Proving the ground-state spin of a six-site piece of the triangular lattice as the repulsion varies

The sites, with one orbital each, lie on a triangular grid:

   1   2
 3   4   5
   6

The nine nearest-neighbour bonds are 1–2, 3–4–5, 1–3, 1–4, 2–4, 2–5, 3–6 and 4–6. The Hamiltonian is H = −t Σ hᵢⱼ + U Σ nᵢ↑nᵢ↓, where hᵢⱼ = Σσ (c†ᵢσ cⱼσ + h.c.) hops along a bond. Here t = −1, so energies are in units of |t|.

E(S) is the finite model's lowest energy with four electrons and total spin S. Which spin is lowest at each point of 1.5 ≤ U ≤ 4?

Lower bounds are rounded down, intervals where the spin is proved are rounded inwards, and those that contain a crossing outwards. Percentages come from the printed intervals.

The one-electron levels are −1.809, −1.527, −1, 0.112, 1 and 3.223, so four free electrons close a shell below a gap of 0.527. Values on a grid prove nothing in between, but each E is a minimum of functions linear in U, and so is concave. It therefore lies above the chord through any two lower bounds, between their points, and below the straight line ⟨H(U)⟩ of any one trial state, whose slope is that state's number of doubly occupied sites. The lower bounds below come from verified Cholesky factorizations (the numbers of multiplets are 105 for S = 0 and 105 for S = 1; 0.09 s in all), and the lines from the lowest state at each point, rounded upwards.

U | E(0) ≥ | line above E(0) | E(1) ≥ | line above E(1) | other spins ≥
1.5 | −5.6870 | −6.4502 + 0.509U | −5.5680 | −6.0263 + 0.3057U | −4.2228
2.2 | −5.3705 | −6.2495 + 0.3996U | −5.3754 | −5.9179 + 0.2467U | −4.2228
2.5 | −5.2566 | −6.1576 + 0.3605U | −5.3047 | −5.8672 + 0.2251U | −4.2228
4 | −4.8307 | −5.7156 + 0.2213U | −5.0326 | −5.6112 + 0.1447U | −4.2228

The lines above E(1) from U = 2.5 and 4 meet at U ≈ 3.184, at a height of −5.1505. The nearest rival chord, under E(0), is at −5.0624 there and clears both ends too, so S = 1 on that whole interval. Between U = 2.2 and 1.5, the chord under E(0) minus the line −5.9179 + 0.2467U above E(1) goes from 0.00466 to −0.13915, which gives S = 1 from 2.2 down to 2.178. The points were chosen one at a time, each near the middle of a long stretch that was still open. Using every interval's chords and the lines from its two ends, they decide this much:

point added | proved | share of the range left open
1.5 and 4 | S = 0 on (1.5, 1.9); S = 1 on (2.99, 4) | 44%
2.5 | S = 0 on (1.5, 2); S = 1 on (2.27, 4) | 11%
2.2 | S = 0 on (1.5, 2.159); S = 1 on (2.178, 4) | 0.76%

The singlet and the triplet cross somewhere in 2.159 ≤ U ≤ 2.178. At U = 2.2 their lines' slopes are 0.3996 and 0.2467, so raising U favours the triplet.